Eight pairs in 16 levels of a triaxial oscillator, with constant pairing

A grain has 16 twofold levels at ε₁, …, ε₁₆ = 0, 2.6, 4, 5.2, 5.8, 6.6, 8.1, 8.4, 9.8, 11, 11.5, 12.4, 13.6, 13.8, 14.1, 15. With b_i† creating a pair in level i and n_i = b_i†b_i = 0 or 1, H = Σ 2ε_i n_i − Σ G_ij b_i†b_j, where G_ij = 0.8 for all i and j. Bound the lowest energy E of 16 electrons that are all paired (12,870 states).

Bounds are rounded outwards (lower ones down, upper ones up). Gaps come from the printed numbers.

The best single filling of eight levels gives E ≤ 81.4 − 6.4 = 75. Second-order perturbation theory lowers that by 0.8²/2.8 + 0.8²/3.4 + 0.8²/5.2 + 0.8²/5.8 + … (64 terms) ≈ 3.447, to 71.553, which the bounds below show to be over E. ⟨H⟩ is linear in the positive matrix P_ij = ⟨b_i†b_j⟩ of trace 8, and a single pair's energies are ≥ −2.44, 3.14, 6.71, 9.28, …, so E ≥ 8·(−2.44) = −19.52. Yang's cap of 8·9/16 = 9/2 on P's eigenvalues gives E ≥ (9/2)·(−2.44) + (7/2)·3.14 ≥ 0.01.

Projected BCS gives E ≤ 61.589 and diagonalization gives E ≤ 61.507, a gain of 13.493 on the single filling, and gaps are shares of that. Minimizing ⟨H⟩ under more and more conditions that every state obeys (⪰ 0 marks a Gram matrix) gives lower bounds:
(1) P ⪰ 0, ⟨n_i⟩ ≤ 1 and Σ⟨n_i⟩ = 8 (136 moments, 50 ms): E ≥ 5.228, gap 417%. This optimum has |P(1,2)| = 1.00, above √((1 − ⟨n₁⟩)(1 − ⟨n₂⟩)) = √((1 − 1.00)(1 − 1.00)), which (2) forbids.
(2) Holes, ⟨b_i b_j†⟩ ⪰ 0 (136 moments, 50 ms): E ≥ 38.805, gap 168%.
(3) Positive density matrices for all 120 sets of two levels (256 moments, 0.4 s): E ≥ 38.805, no gain to these digits.
(4) ⟨n_i n_j⟩ ⪰ 0 and Σ_j ⟨n_i n_j⟩ = 8⟨n_i⟩ (256 moments, 0.3 s): E ≥ 61.053, gap 3.4%.
(5) The 32 matrices ⟨m b_i†b_j + (1 − m) b_j b_i†⟩ ⪰ 0, with m = n_k or 1 − n_k and i, j ≠ k (256 moments, 0.4 s): E ≥ 61.053, no gain to these digits.
(6) Both halves of (5) separately, with Σ_(k≠i,j) ⟨n_k b_i†b_j⟩ = 7 P_ij for i ≠ j (1,936 moments, 5 s): E ≥ 61.065, gap 3.3%.
At (5), dropping (2) gives 60.903, (3) gives 41.113 and (4) gives 52.971.

Some of the moments at some of these optima (uncertified), beside the trial states':
optimum | (1) | (2) | (4) | projected BCS | diagonalization
⟨n₁⟩ | 1.00 | 0.72 | 0.94 | 0.94 | 0.94
⟨n₅⟩ | 1.00 | 0.50 | 0.79 | 0.79 | 0.79
⟨n₆⟩ | 0.81 | 0.50 | 0.75 | 0.74 | 0.74
⟨n₇⟩ | 0.46 | 0.50 | 0.63 | 0.61 | 0.61
⟨n₈⟩ | 0.42 | 0.50 | 0.59 | 0.58 | 0.58
⟨n₉⟩ | 0.28 | 0.50 | 0.42 | 0.42 | 0.42
⟨n₁₀⟩ | 0.21 | 0.50 | 0.29 | 0.31 | 0.30
⟨n₁₁⟩ | 0.19 | 0.50 | 0.26 | 0.27 | 0.27
⟨n₁₂⟩ | 0.16 | 0.50 | 0.20 | 0.21 | 0.21
⟨n₁₆⟩ | 0.10 | 0.35 | 0.11 | 0.11 | 0.11
P(8,1) | 0.65 | 0.37 | 0.12 | 0.13 | 0.13
P(8,7) | 0.44 | 0.50 | 0.28 | 0.27 | 0.27
P(8,9) | 0.34 | 0.50 | 0.32 | 0.27 | 0.27
P(8,10) | 0.30 | 0.50 | 0.27 | 0.25 | 0.26
P(8,16) | 0.21 | 0.42 | 0.16 | 0.18 | 0.17
P's top eigenvalue | 8.00 | 7.57 | 3.15 | 3.15 | 3.14

So E is 61.065 to 61.507, with the lower bound from step (6), whose own certificate isn't printed. Other sectors are bounded by separate runs of step (6) and of the trial states. With levels 8 and 9 blocked by single electrons (energy 8.4 + 9.8) and seven pairs in the rest, the total is 70.698 to 71.076. Breaking that pair changes the energy by 9.191 to 10.011, against 1.4 without interaction. With levels 7 and 9 blocked by single electrons (energy 8.1 + 9.8) and seven pairs in the rest, the total is 70.808 to 71.184. Breaking that pair changes the energy by 9.301 to 10.119, against 1.7 without interaction.